Ground-state bootstrap of a loop of three Josephson junctions

Superconducting islands 1 and 2 and the ground, 0, are joined by the junctions 1–0 (two pairs at a time), 1–2 (area 2, flux phase π/2) and 2–0. A junction of the default area, 1, has capacitance C and Josephson energy 15, in units of e²/2C. H = 4nᵀc⁻¹n + V, where c is the capacitance matrix in units of C, nⱼ = −i ∂/∂φⱼ counts Cooper pairs, with no cut-off, and
  V = −15 cos φ₂ − 15 cos 2φ₁ + 30 sin(φ₁ − φ₂).
Bound the ground energy E₀ on both sides.

Bounds are rounded outwards (lower ones down, upper ones up). Gaps and growth factors come from the printed numbers.

Here c = [3, −2; −2, 3], so the charging energy is 2.4n₁² + 3.2n₁n₂ + 2.4n₂². The ground state is invariant under (φ₁, φ₂) → (−φ₁ + π, −φ₂). For an angle θ, write i[H, θ] = 2κm with [θ, m] = i, and V′ = i[m, V]. The stationarity of m sin tθ is the recursion 2κt⟨m cos tθ m⟩ = ⟨V′ sin tθ⟩ − ½κt³⟨cos tθ⟩. For instance, at t = 1:
  θ = 2φ₁: κ = 9.6, m = (3n₁ + 2n₂)/6, V′ = 5 sin φ₂ + 15 sin 2φ₁ + 5 cos(φ₁ − φ₂)
    ⟨m cos θ m⟩ = (75 − 48⟨cos 2φ₁⟩ + 25⟨sin(φ₁ + φ₂)⟩ − 25⟨cos(2φ₁ + φ₂)⟩ + 25⟨cos(2φ₁ − φ₂)⟩ − 75⟨cos 4φ₁⟩ + 25⟨sin(3φ₁ − φ₂)⟩)/192
  θ = φ₁ − φ₂: κ = 1.6, m = 0.5n₁ − 0.5n₂, V′ = −7.5 sin φ₂ + 15 sin 2φ₁ + 30 cos(φ₁ − φ₂)
    ⟨m cos θ m⟩ = (75⟨cos φ₁⟩ + 150⟨cos(φ₁ + φ₂)⟩ − 16⟨cos(φ₁ − φ₂)⟩ − 75⟨cos(φ₁ − 2φ₂)⟩ − 150⟨cos(3φ₁ − φ₂)⟩ + 300⟨sin(2φ₁ − 2φ₂)⟩)/64
  θ = φ₂: κ = 2.4, m = (2n₁ + 3n₂)/3, V′ = 15 sin φ₂ + 20 sin 2φ₁ − 10 cos(φ₁ − φ₂)
    ⟨m cos θ m⟩ = (75 − 50⟨sin φ₁⟩ − 12⟨cos φ₂⟩ − 75⟨cos 2φ₂⟩ − 100⟨cos(2φ₁ + φ₂)⟩ + 100⟨cos(2φ₁ − φ₂)⟩ + 50⟨sin(φ₁ − 2φ₂)⟩)/48

For a real periodic F, H is the local energy ε = (H exp F)/exp F plus a positive form in the operators ∂ⱼ − ∂ⱼF. Take
  F = 0.8 cos φ₂ + 0.7 cos 2φ₁ − 2.1 sin(φ₁ − φ₂)
  ∂₁F = −1.4 sin 2φ₁ − 2.1 cos(φ₁ − φ₂)
  ∂₂F = −0.8 sin φ₂ + 2.1 cos(φ₁ − φ₂)
  ε = −6.648 + 1.344 sin φ₁ − 13.08 cos φ₂ − 8.28 cos 2φ₁ − 2.352 sin(φ₁ + φ₂) + 26.64 sin(φ₁ − φ₂) + 0.768 cos 2φ₂ + 1.792 cos(2φ₁ + φ₂) − 1.792 cos(2φ₁ − φ₂) − 1.344 sin(φ₁ − 2φ₂) + 2.352 cos 4φ₁ − 2.352 sin(3φ₁ − φ₂) − 3.528 cos(2φ₁ − 2φ₂)
A sum of squares proves ε ≥ −40.3, so E₀ ≥ −40.3. With more harmonics,
  F = 1.12 cos φ₂ + 0.76 cos 2φ₁ + 0.2 sin(φ₁ + φ₂) − 3.32 sin(φ₁ − φ₂) − 0.04 cos 4φ₁ + 0.02 sin(3φ₁ − φ₂) + 0.25 cos(2φ₁ − 2φ₂)
  ε = −13.48928 + 2.07872 sin φ₁ − 12.312 cos φ₂ − 6.90784 cos 2φ₁ − 2.48704 sin(φ₁ + φ₂) + 23.07776 sin(φ₁ − φ₂) + 0.89728 cos 2φ₂ + 0.05376 sin 3φ₁ + 2.72384 cos(2φ₁ + φ₂) − 3.17184 cos(2φ₁ − φ₂) + 0.896 sin(φ₁ + 2φ₂) − 2.97472 sin(φ₁ − 2φ₂) + 1.20448 cos 4φ₁ + 1.64096 sin(3φ₁ + φ₂) − 3.87712 sin(3φ₁ − φ₂) − 0.096 cos(2φ₁ + 2φ₂) − 7.24992 cos(2φ₁ − 2φ₂) − 0.28672 cos(4φ₁ + φ₂) + 0.28672 cos(4φ₁ − φ₂) − 0.05376 sin(3φ₁ − 2φ₂) + 0.448 cos(2φ₁ − 3φ₂) − 0.58368 cos 6φ₁ − 0.128 sin(5φ₁ + φ₂) + 0.5952 sin(5φ₁ − φ₂) + 0.82048 cos(4φ₁ − 2φ₂) − 2.656 sin(3φ₁ − 3φ₂) + 0.03072 cos 8φ₁ − 0.01792 sin(7φ₁ − φ₂) − 0.06688 cos(6φ₁ − 2φ₂) + 0.032 sin(5φ₁ − 3φ₂) + 0.2 cos(4φ₁ − 4φ₂)
Now ε ≥ −38.6, so E₀ ≥ −38.6.

At level L, an operator O combines products of up to L of V's exponentials, and of up to L − 1 with one nⱼ. Every state has ⟨O†O⟩ ≥ 0, and the ground state is stationary and has ⟨O†[H, O]⟩ ≥ 0 too. The least and greatest ⟨H⟩ that they allow bound E₀, by exactly checked semidefinite duals. The gap is from the lower bound to the best trial energy, relative to the zero-point energy, E₀ − min V ≈ 12.5.

L | operators | lower, from ⟨O†O⟩ alone | lower | upper | gap | seconds
1 | 9 | −47.2 | −47.0 | none | 0.77 | 0.07
2 | 39 | −37.50 | −37.3919 | −35.4 | 7.2×10⁻⁴ | 0.6
3 | 103 | −37.399 | −37.38300 | −37.10 | 1.2×10⁻⁵ | 16

Trial states give E₀ ≤ −34.2 (a product state) and E₀ ≤ −37.38285 (all |nⱼ| ≤ 15). With constraints left out at level 2:

restriction | lower | distance from the best trial energy grows by
only multiples of one term's angle | −37.463 | ×8.9
⟨O†[H, O]⟩ ≥ 0 only at level 1, stationarity kept | −37.49 | ×12
no new operator uses 2φ₁ | −37.78 | ×44
no new operator uses φ₁ − φ₂ | −37.55 | ×18
no new operator uses φ₂ | −37.52 | ×15

The constraints bound other means too. The last two columns are uncertified.

mean of | certified at level 2, with ⟨H⟩ ≤ the trial energy | an optimum of ⟨O†O⟩ ≥ 0 at level 1 | product state
cos 2φ₁ | [0.569, 0.600] | 0.75 | 0.67
sin(φ₁ − φ₂) | [−0.8581, −0.8560] | −0.93 | −0.77
cos φ₂ | [0.554, 0.565] | 0.90 | 0.57
n₁² | [2.12, 2.24] | 2.14 | 1.80
n₁n₂ | [−1.2595, −1.2502] | −1.22 | 0 within 10⁻⁴
n₂² | [1.776, 1.789] | 1.82 | 1.28

The harmonic approximation min V + ½Σω, with min V ≈ −49.926 and ω ≈ 9.79, 17.24, gives −36.411, which is provably too high.